Closed-form bounds for 1,3,5-trimethylenebenzene in the Hubbard model

The molecule is C₉H₉, with the SMILES [CH2]c1cc([CH2])cc([CH2])c1. Its nine carbons, numbered in that order, have one π orbital each, and the nine bonds are 1–2–3–4–5, 6–7–8, 2–9, 4–6 and 7–9. The Hamiltonian is H = −t Σ hᵢⱼ + U Σ nᵢ↑nᵢ↓, where hᵢⱼ = Σσ (c†ᵢσ cⱼσ + h.c.) hops along a bond. Here t = 1 and U = 1, so energies are in units of t.

We bracket E₀, the lowest energy of this finite lattice model with nine π electrons, from the bond graph and its spectrum. Working figures are rounded, while bounds come from interval arithmetic.

Bounds are rounded outwards (lower ones down, upper ones up), and working figures to the nearest. Gaps and percentages come from the printed bounds.

The graph is bipartite, with the six atoms 1, 3, 5, 6, 8 and 9 on one sublattice and three on the other, so by Lieb's theorem the ground state has spin 3/2. Its adjacency matrix A has three zero eigenvalues, and the others are ±x, where y = x² solves y³ − 9y² + 24y − 20 = 0. So x = 2.2361 and 1.4142 (twice). Dropping the repulsion gives E₀ ≥ −2Σx ≥ −10.129.

At half filling the repulsion equals 0.5Σ(nᵢ − 1)². Give each atom all of its repulsion and half of each hop. Its d neighbours act as one orbital with hopping √d/2, so that star's lowest energy is 0.25 − √(0.0625 + d). With three of degree 1, three of degree 2 and three of degree 3, E₀ ≥ −3×0.7808 − 3×1.1862 − 3×1.5000 = −10.4010, which is below −2Σx.

Langer and Mattis's bound splits H − 2.25 by spin, into two copies of Tσ + 0.25Σsᵢ(nᵢσ − ½), where Tσ is one spin's hopping and sᵢ = 2nᵢ,−σ − 1 = ±1 is conserved. With s the diagonal matrix of those signs, each is at least −½tr√(A² + 0.0625 − 0.25(As + sA)). Changing sign on one sublattice reverses only the last term, so by concavity it can be dropped:
E₀ ≥ 2.25 − tr√(A² + 0.0625) ≈ 2.25 − 2(2.2500 + 2×1.4361) − 3×0.25 = −8.7444, and the certified bound is E₀ ≥ −8.745.

Counting closed walks avoids the eigenvalues. From tr A² = 18, Jensen's inequality gives E₀ ≥ 2.25 − 9√(2 + 0.0625) ≥ −10.676. The graph has nine bonds, 12 two-bond paths, 12 three-bond paths, three three-armed stars and one 6-cycle, so tr A⁴ = 2×9 + 4×12 = 66 and tr A⁶ = 2×9 + 12×12 + 6×12 + 12×3 + 12×1 = 282. The Gauss rule with these moments of y = x² has nodes at the roots of 3y² − 15y + 8, 0.6070 and 4.3930, with weights 5.6886 and 3.3114. It can only overestimate √(y + 0.0625), whose fourth derivative is negative, so E₀ ≥ −9.395, which recovers 66% of the 1.931 that Jensen lost.

For upper bounds, let the two spins fill the negative levels of −A with opposite staggered potentials ±Δ. At Δ = 0.2, with ω = √(x² + Δ²), each eigenvalue ±x contributes −x²/ω to the hopping energy and Δ/ω to the total staggered moment.

x | eigenvalues | ω | x²/ω | Δ/ω
2.2361 | 2 | 2.2450 | 2.2272 | 0.0891
1.4142 | 4 | 1.4283 | 1.4002 | 0.1400
0.0000 | 3 | 0.2000 | 0.0000 | 1.0000

The hopping energy is −10.0552, and the moment per atom is m = 0.41536. Each atom's double occupancy is (1 − mᵢ²)/4, and uneven moments only lower the total, so this spin-density wave's repulsion is at most 2.25(1 − m²) ≈ 1.8618, and E₀ ≤ −8.193. A self-consistent unrestricted determinant reaches −8.308, with |n↑ − n↓| = 0.67 (1, 5, 8), 0.43 (3, 6, 9) and 0.10 (2, 4, 7) on the atoms in brackets.

A product of singlets puts the six-electron ground state on the hexagon {2, 3, 4, 6, 7, 9} (at most −6.6011), and leaves one electron on each of atoms 1, 5 and 8. The other three bonds average to zero, so E₀ ≤ −6.601.

With the unrestricted determinant, −8.745 ≤ E₀ ≤ −8.308, a gap of 5.3% of that state's binding energy from separate atoms. The ground state is also a trial state at any other U′, with energy E₀ + (U′ − 1)D, where D = Σ⟨nᵢ↑nᵢ↓⟩. Langer and Mattis's bound is −10.129 at U′ = 0 and −6.621 at U′ = 3, so (−6.621 + 8.308)/2 ≤ D ≤ (−8.308 + 10.129)/1. The mean double occupancy D/9 therefore lies between 0.093 and 0.203.